Certifying the spin gap of a 12-site piece of the triangular lattice in the extended Hubbard model

The sites, with one orbital each, lie on a triangular grid:

 1   2   3       4
   5   6   7   8   9
10  11  12

The 20 nearest-neighbour bonds are 1–2–3, 5–6–7–8–9, 10–11–12, 1–5, 2–5, 2–6, 3–6, 3–7, 4–8, 4–9, 5–10, 5–11, 6–11, 6–12 and 7–12. The Hamiltonian is H = −t Σ hᵢⱼ + U Σ nᵢ↑nᵢ↓ + V Σ (nᵢ − 1)(nⱼ − 1), where hᵢⱼ = Σσ (c†ᵢσ cⱼσ + h.c.) hops along a bond. Here t = −1, U = 8 and V = 3 on the bonds, so energies are in units of |t|.

For 10 electrons in this finite lattice model, E(S) is the lowest energy with total spin S. Which spin lies lowest, and by how much?

Bounds are rounded outwards (lower ones down, upper ones up). Gaps and ratios come from the rounded numbers.

The one-electron levels are −2.1836, −2, −1.4142, −1.3926, −1 (twice), −0.2302, 0, 1.4142, 1.6086, 2.2485 and 3.9492, so 10 free electrons leave an open shell, with two in the two orbitals at −1. That level is spanned by |4⟩ − |9⟩ and |1⟩ + |3⟩ + |4⟩ − |5⟩ − |6⟩ − |8⟩ + |10⟩ + |12⟩. The table has the first four of the six possible spins.

S | multiplets | free electrons | E(S) ≤ (Lanczos vector)
0 | 169,884 | −15.98 | −10.0404
1 | 283,140 | −15.98 | −10.0723
2 | 141,570 | −14.82 | −9.7345
3 | 30,030 | −13.40 | −9.2472

The trial states suggest Δ = E(0) − E(1) ≈ 0.0319, but a positive lower bound on Δ needs a lower bound on E(0) above −10.0723. We minimize ⟨H⟩ over moments for which ⟨A†B⟩ is a positive semidefinite matrix, and verify the dual solution in interval arithmetic. The sector enters as ⟨A†Z⟩ = 0 for Z = Σnᵢ − 10 and the total Sᶻ − S and S⁺, which annihilate a multiplet's top state. Moments are averaged over the four permutations of the sites that preserve H. Rung 0 draws A and B from 1, cᵢσ, nᵢ, nᵢ↑nᵢ↓, cᵢ↑cᵢ↓ and the spins Sᵢ, and each later rung adds a family, all together with adjoints, spin-rotated images and i ↔ j.

rung | added | moments | seconds | E(0) ≥ | E(1) ≥ | Δ ≥ | Δ ≤
0 | – | 257 and 467 | 0.3 | −18.6801 | −18.6563 | −8.6078 | 8.6159
1 | nᵢ↓cᵢ↑ on the 12 sites | 358 and 669 | 0.3 | −17.0918 | −16.8569 | −7.0195 | 6.8165
2 | c†ᵢσ cⱼσ′ and cᵢσ cⱼσ′ on the 20 bonds | 1116 and 2691 | 11 | −12.9613 | −12.7817 | −2.8890 | 2.7413
3 | Sᶻᵢcⱼ↑ + S⁻ᵢcⱼ↓ on the 20 bonds | 1704 and 3894 | 31 | −12.6370 | −12.5133 | −2.5647 | 2.4729

No rung proves Δ > 0: the last leaves 2.5966 between the bounds on E(0), which is 81 times the expected gap. The differences of each rung's two lower bounds, −0.2349, −0.1796 and −0.1237 from rung 1 on, are only estimates, and rungs 1, 2 and 3 have the sign opposite to the trial states'.

Fixing Sᶻ = 0 alone could never prove this order, since the triplet has such a component too. At rung 1 the bound with no condition on the spin is −17.0918, against −17.0918 for S = 0.

Some uncertified moments at rung 3, beside the symmetry-averaged trial states', are:

moment | S = 0, optimum | S = 0, trial | S = 1, optimum | S = 1, trial
⟨Sᶻ₁⟩ | 0.000 | 0.000 | 0.073 | −0.012
⟨Sᶻ₂⟩ | 0.000 | 0.000 | 0.056 | −0.037
⟨Sᶻ₃⟩ | 0.000 | 0.000 | 0.058 | 0.129
⟨Sᶻ₄⟩ | 0.000 | 0.000 | 0.229 | 0.293
⟨Sᶻ₅⟩ | 0.000 | 0.000 | 0.038 | 0.019
⟨Sᶻ₆⟩ | 0.000 | 0.000 | 0.056 | 0.244
⟨Sᶻ₇⟩ | 0.000 | 0.000 | 0.007 | −0.069
⟨Sᶻ₈⟩ | 0.000 | 0.000 | 0.068 | 0.060
⟨h₁₂⟩ | −0.747 | −0.808 | −0.721 | −0.686
⟨h₁₅⟩ | −0.756 | −0.788 | −0.762 | −0.889
⟨h₂₃⟩ | −0.776 | −0.906 | −0.748 | −0.897
⟨h₂₅⟩ | −0.490 | −0.397 | −0.498 | −0.544
⟨h₂₆⟩ | −0.560 | −0.406 | −0.568 | −0.503
⟨h₃₆⟩ | −0.522 | −0.517 | −0.529 | −0.344
⟨h₃₇⟩ | −0.704 | −0.584 | −0.719 | −0.601
⟨h₄₈⟩ | −0.724 | −0.758 | −0.731 | −0.765
electrons per orbital at −1.4142 | 1.584 | 1.626 | 1.538 | 1.582
electrons per orbital at −1.3926 | 1.393 | 1.417 | 1.394 | 1.529
electrons per orbital at −1.0000 | 1.099 | 1.129 | 1.083 | 1.097
electrons per orbital at −0.2302 | 0.413 | 0.418 | 0.471 | 0.450

For other values of V the first rungs give these lower bounds on Δ.

V | E(1) ≤ | E(0) ≤ | difference | rung 1 | rung 2
0 | −8.321 | −8.291 | 0.030 | −3.124 | −2.110
1 | −8.606 | −8.573 | 0.033 | −4.223 | −2.410
2 | −9.133 | −9.101 | 0.032 | −5.406 | −2.695
4 | −12.745 | −13.088 | −0.343 | −8.628 | −2.557
8 | −42.888 | −44.059 | −1.171 | −10.249 | −6.025